Heat-bath dynamics of the paths of a 3-state Markov chain

A doubly infinite sequence of the letters a, b, c is a stationary Markov chain, whose transition matrix is [[2,2,1], [3,1,1], [1,3,1]]/5. At rate 1 each site is redrawn given all the others. Bound the generator's gap Δ in equilibrium.

All bounds are rounded outwards (lower ones down, upper ones up). The percentage width comes from the printed bounds, as does the percentage after “at least”, which is rounded down.

Minus the generator is H = Σhᵢ, with projectors hᵢ = 1 − (conditional average over site i). In each context, with a dot for that site, the odds of a:b:c are
4:6:1 in a·a
4:2:3 in a·b
2:2:1 in a·c
6:3:1 in b·a
6:1:3 in b·b
3:1:1 in b·c
2:9:1 in c·a
2:3:3 in c·b
1:3:1 in c·c

Path coupling gives Δ ≥ κ if a one-site difference between two copies always heals faster, by κ, than it spreads. The difference heals at rate 1, and spreads at the total variation by which it shifts a neighbour's law. When the site beyond is a, b, c, that is:
difference | left | right | worst total
a/b | 32/99, 1/5, 3/8 | 27/110, 7/45, 1/5 | 273/440
a/c | 8/55, 1/10, 3/20 | 9/44, 7/36, 1/5 | 39/110
b/c | 8/45, 1/10, 9/40 | 9/20, 7/20, 2/5 | 27/40
So κ = 1 − 27/40 = 13/40.

H² is H plus anticommutators, and only nearby ones can be negative. They obey {hᵢ,hⱼ} ≥ −c(hᵢ + hⱼ), with c the largest canonical correlation below 1 between the two sites, given the rest. The leading cases, one for each nonzero value:
context | joint weights | c²
a··a | [[8,12,2], [12,6,2], [2,9,1]] | 0.127
a··b | [[8,4,6], [12,2,6], [2,3,3]] | 0.0859
a··c | [[4,4,2], [6,2,2], [1,3,1]] | 56/495
b··a | [[12,18,3], [6,3,1], [2,9,1]] | 53/600
b··b | [[12,6,9], [6,1,3], [2,3,3]] | 1/16
b··c | [[6,6,3], [3,1,1], [1,3,1]] | 2/25
c··a | [[4,6,1], [18,9,3], [2,9,1]] | 0.149
c··b | [[4,2,3], [18,3,9], [2,3,3]] | 0.100
c··c | [[2,2,1], [9,3,3], [1,3,1]] | 2/15
So c ≤ 0.387: H² ≥ (1 − 2c)H gives Δ ≥ 0.226.

The transfer matrix on a, b, c is [[2,2,1], [3,1,1], [1,3,1]]/5. From (5x + 1)x(x − 1) = 0 its top eigenvalue is 1, with left vector (13, 11, 6) and right (1, 1, 1). So P(aa) = 13/75, P(ab) = 13/75, P(ac) = 13/150, P(ba) = 11/50, P(bb) = 11/150, P(bc) = 11/150, P(ca) = 1/25, P(cb) = 3/25, P(cc) = 1/25.

Upper bounds. A test function Σₓe^(ikx)uₓ gives Δ ≤ f/S, its Dirichlet form over its variance, per site. Below, [w] is 1 where the string w occurs and 0 elsewhere. For u = [b] at k = π, f sums probability × rate × |change|² over one direction of each move that contributes: a(b→a)a 13/125 × 4/11 × 1; a(b→a)b 13/375 × 4/9 × 1; a(b→a)c 13/375 × 2/5 × 1; a(c→b)a 13/750 × 6/11 × 1; a(c→b)b 13/250 × 2/9 × 1; a(c→b)c 13/750 × 2/5 × 1; b(b→a) 11/150 × 3/5 × 1; b(c→b)a 11/750 × 3/10 × 1; b(c→b)b 11/250 × 1/10 × 1; b(c→b)c 11/750 × 1/5 × 1; c(b→a)a 9/125 × 1/6 × 1; c(b→a)b 3/125 × 1/4 × 1; c(b→a)c 3/125 × 1/5 × 1; c(c→b)a 1/125 × 3/4 × 1; c(c→b)b 3/125 × 3/8 × 1; c(c→b)c 1/125 × 3/5 × 1. S is the Fourier sum of the covariances at all distances, and both come from unrounded values. The best few distinct bounds from each length of string, with k the best multiple of π/2 or π/3 for each u:
u | mean | covariance at distance 0, 1, … | k | S | f | Δ ≤
[a] | 13/30 | 221/900, −13/900, 13/4500 | π | 169/600 | 0.2232 | 0.793
[b] | 11/30 | 209/900, −11/180, 11/900 | π | 77/200 | 0.1934 | 0.503
[a] − [b] | 1/15 | 179/225, −34/225, 34/1125 | π | 88/75 | 0.6843 | 0.584
[b] − [c] | 1/6 | 97/180, −97/900, 97/4500 | π | 97/120 | 0.461 | 0.571
[ab] | 13/75 | 806/5625, −169/5625, 13/1125 | π | 871/3750 | 0.21157 | 0.911
[ba] | 11/50 | 429/2500, −121/2500, 11/2500 | π | 1397/5000 | 0.2369 | 0.848
[aba] | 13/125 | 0.0932, −169/15625, 221/15625 | π | 0.145 | 0.160 | 1.11
[bab] | 11/125 | 0.0803, −121/15625, 209/15625 | π | 0.131 | 0.141 | 1.08
Optimizing u on 2, 3, 4, 5 sites (6, 18, 54, 162 parameters, 0.2 s) gives Δ ≤ 0.5005, 0.4989, 0.4989, 0.4989 at k = π.

Lower bounds. Let εₘ be the least nonzero level of m consecutive terms with the worst fixed boundary. Terms more than 1 apart commute, so their products are ≥ 0, and ‖h‖ ≤ 1. Squaring the block and adding its translates, as Knabe did, then gives Δ ≥ (mεₘ − 1)/(m − 1). Gosset and Mozgunov's weights j(m + 1 − j) on the terms give (35/32)(ε₅ − 1/7) at m = 5. A semidefinite program also finds a γ for which H² − γH splits into positive m-term pieces and positive distant products, so Δ ≥ γ.
m | largest matrix | εₘ ≥ | that boundary | Knabe | Gosset–Mozgunov | unknowns in the program | γ | seconds
2 | 9 | 0.6134 | c…a | 0.2268 | 0.2268 | 27 | 0.479 | 0.06
3 | 27 | 0.5670 | c…a | 0.3505 | 0.370 | 324 | 0.4974 | 0.2
4 | 81 | 0.5440 | c…a | 0.392 | 0.409 | – | not run | 0.03
5 | 243 | 0.5314 | c…a | 0.414 | 0.424 | – | not run | 0.3

So 0.4974 ≤ Δ ≤ 0.4989, a width of 0.30% of the upper bound. The level ε₅ exceeds Δ by at least 6.5%.